Choosing moments to bound the energy of a seven-site cluster with 16 bonds in the attractive Hubbard model

The seven sites have one orbital each, and the 16 bonds are 1–2–…–7, 1–3, 1–5, 1–6, 1–7, 2–5, 2–6, 2–7, 3–5, 3–6 and 4–7. The Hamiltonian is H = −t Σ hᵢⱼ + U Σ nᵢ↑nᵢ↓, where hᵢⱼ = Σσ (c†ᵢσ cⱼσ + h.c.) hops along a bond. Here t = 1 and U = −6, so energies are in units of t.

E₀ is the lowest energy of this finite lattice model with four electrons. Which of nine families of constraints raise a lower bound on it most cheaply?

Bounds are rounded outwards (lower ones down, upper ones up), and in the table of candidates, shares between 1.5% and 2% are rounded down. Unless stated otherwise, gaps and percentages come from the printed numbers.

The one-electron levels are −4.695, −0.570, −0.292, 1 (three times) and 2.558, so four free electrons close a shell below a gap of 0.278, at a total of −10.53. With the interaction, the best determinant found gives E₀ ≤ −16.501, and a Lanczos vector of spin 0 over 441 determinants gives E₀ ≤ −17.345. Their difference, 0.844, serves as the correlation energy.

A ground state makes the matrix ⟨A†B⟩ positive semidefinite for A, B in any list of operators, and has ⟨A†(Σnᵢ − 4)⟩ = 0, so the least ⟨H⟩ under these conditions is a lower bound. The first list has 1, cᵢσ, nᵢ, nᵢ↑nᵢ↓, cᵢ↑cᵢ↓, the spins Sᵢ and their adjoints. Averaging over spin rotations and the 12 permutations of the sites that preserve H leaves 62 unknown moments, and the bound is −22.532, which up to rounding is the free value plus U for two pairs. No state has the optimal moments found. They make site 4 empty, single and double with probabilities p₀ = 0.447, p₁ = 0.000 and p₂ = 0.553, for which Cauchy–Schwarz limits √(⟨h₃₄⟩² + ⟨h₄₅⟩² + ⟨h₄₇⟩²) to √(8p₁)(√p₀ + √p₂) = 0.00, yet they have √(1.293² + 1.293² + 0.382²) = 1.87.

At site 4 the equations of motion are
  [c₄↑, H] = −c₃↑ − c₅↑ − c₇↑ − 6n₄↓c₄↑,
  [n₄↓c₄↑, H] = −6n₄↓c₄↑ − (n₄↓c₃↑ − S⁻₄c₃↓ + c†₃↓c₄↑c₄↓) − (n₄↓c₅↑ − S⁻₄c₅↓ + c†₅↓c₄↑c₄↓) − (n₄↓c₇↑ − S⁻₄c₇↓ + c†₇↓c₄↑c₄↓).
They suggest some of these nine candidates, each taken together with adjoints, spin-rotated images and i ↔ j:
- Hubbard operators: nᵢ↓cᵢ↑ on the 7 sites
- bond hops: c†ᵢσ cⱼσ′ on the 16 bonds
- spin-dressed electrons: Sᶻᵢcⱼ↑ + S⁻ᵢcⱼ↓ on the 16 bonds
- pair-dressed holes: c†ⱼ↓cᵢ↑cᵢ↓ on the 16 bonds
- electron triples: cᵢ↑cᵢ↓cⱼ↑ on the 16 bonds
- distant spin dressings: Sᶻᵢcₖ↑ + S⁻ᵢcₖ↓ on the 5 pairs i, k two bonds apart
- distant pair dressings: c†ₖ↓cᵢ↑cᵢ↓ on the 5 pairs i, k two bonds apart
- three-site density matrices: ρ ⪰ 0 on the 31 connected triples
- stationarity conditions: ⟨[H, A†B]⟩ = 0, true of any eigenstate, for A and B of the form cᵢ↑ or nᵢ↓cᵢ↑

Each round tries every candidate left. The table gives the share of the remaining gap that it closes, and in brackets the moments that it adds. Of those that close at least 2% and a third of the round's largest share, the best per added moment is kept. A row ends when its family is kept. We stop after six rounds. Figures for sets whose bounds aren't printed use unrounded values.

candidate | round 1 | round 2 | round 3 | round 4 | round 5 | round 6
Hubbard operators | 88% (22)
bond hops | 76% (113) | 1% (103) | 3% (91) | 17% (89)
spin-dressed electrons | 63% (118) | 18% (120) | 17% (142) | 18% (167) | 18% (137) | 45% (120)
pair-dressed holes | 0% (104) | 10% (125) | 12% (152) | 16% (190) | 30% (139)
electron triples | 0% (121) | 0% (109) | 0% (109) | 0.3% (89) | 0.1% (58) | 8% (0)
distant spin dressings | 3% (28) | 19% (34)
distant pair dressings | 0% (26) | 19% (34) | 17% (42)
three-site density matrices | 73% (482) | 48% (460) | 42% (444) | 43% (428) | 60% (364) | 68% (302)
stationarity conditions | 0% (26) | 1% (20) | 1% (20) | 1.7% (20) | 15% (8) | 20% (6)

round | added | moments | largest block | seconds for the kept set | E₀ ≥ | gap/correlation energy
1 | Hubbard operators | 84 | 10 | 0.04 | −17.973 | 74%
2 | distant spin dressings | 118 | 16 | 0.06 | −17.851 | 60%
3 | distant pair dressings | 160 | 22 | 0.08 | −17.765 | 50%
4 | bond hops | 249 | 26 | 0.1 | −17.693 | 41%
5 | pair-dressed holes | 388 | 38 | 0.2 | −17.587 | 29%
6 | spin-dressed electrons | 508 | 54 | 0.5 | −17.479 | 16%

The distant pair dressings work together with the Hubbard operators: they raise the bound by under 0.001 in round 1, but by 0.121 in round 2. Once the Hubbard operators are in, the gain from bond hops falls from 3.941 to 0.009. Leaving one family out of the final set multiplies its gap by 2.5 (Hubbard operators), 1.39 (distant spin dressings), 1.52 (distant pair dressings), 1.34 (bond hops), 2.1 (pair-dressed holes) and 1.81 (spin-dressed electrons).

Here are some uncertified moments of the optima found, beside the symmetry-averaged trial state's. Spin correlations are left out where the energy needn't fix them yet.

moment | round 1 | round 2 | round 6 | trial state
⟨n₁⟩ | 0.467 | 0.478 | 0.457 | 0.469
⟨n₃⟩ | 0.562 | 0.546 | 0.472 | 0.383
⟨n₄⟩ | 0.788 | 0.787 | 1.049 | 1.397
⟨n₇⟩ | 0.689 | 0.686 | 0.635 | 0.430
⟨n₁↑n₁↓⟩ | 0.145 | 0.151 | 0.135 | 0.132
⟨n₃↑n₃↓⟩ | 0.201 | 0.191 | 0.151 | 0.104
⟨n₄↑n₄↓⟩ | 0.353 | 0.357 | 0.482 | 0.652
⟨n₇↑n₇↓⟩ | 0.293 | 0.293 | 0.261 | 0.159
⟨h₁₂⟩ | 0.666 | 0.685 | 0.704 | 0.761
⟨h₁₃⟩ | 0.537 | 0.529 | 0.520 | 0.534
⟨h₁₇⟩ | 0.537 | 0.509 | 0.472 | 0.439
⟨h₃₄⟩ | 0.548 | 0.518 | 0.493 | 0.500
⟨h₃₅⟩ | 0.685 | 0.724 | 0.682 | 0.607
⟨S₁·S₂⟩ | – | – | −0.037 | −0.042
⟨S₁·S₃⟩ | – | – | −0.022 | −0.024
⟨S₁·S₇⟩ | – | – | −0.018 | −0.017
⟨S₃·S₄⟩ | – | – | −0.019 | −0.021

The mean occupations per one-electron orbital, each rounded on its own, are:

level | round 1 | round 2 | round 6 | trial state
−4.695 | 1.915 | 1.893 | 1.846 | 1.838
−0.570 | 0.846 | 0.860 | 0.970 | 1.152
−0.292 | 0.705 | 0.717 | 0.718 | 0.614
1.000 | 0.162 | 0.152 | 0.114 | 0.085
2.558 | 0.046 | 0.074 | 0.124 | 0.141

With the multipliers checked in interval arithmetic, the families kept give −17.479 ≤ E₀ ≤ −17.345. For other values of U, here is the bracket with the first list and Hubbard operators, and the share of it that one more family closes.

U | −8 | −2 | 1 | 2 | 4 | 8 | 16
E₀ ≤ | −20.324 | −12.350 | −10.024 | −9.682 | −9.187 | −8.582 | −8.012
E₀ ≥ | −21.051 | −12.601 | −10.183 | −10.026 | −9.796 | −9.459 | −9.044
bond hops | 4% | 2% | 33% | 26% | 23% | 22% | 22%
spin-dressed electrons | 17% | 30% | 80% | 79% | 78% | 76% | 75%
pair-dressed holes | 12% | 16% | 34% | 21% | 17% | 16% | 16%
electron triples | 0% | 0% | 1% | 0.2% | 0% | 0% | 0%
distant spin dressings | 16% | 42% | 68% | 67% | 67% | 68% | 66%
distant pair dressings | 16% | 32% | 45% | 42% | 38% | 34% | 27%
three-site density matrices | 55% | 38% | 43% | 48% | 53% | 56% | 59%
stationarity conditions | 2% | 0.2% | 2% | 2% | 3% | 5% | 6%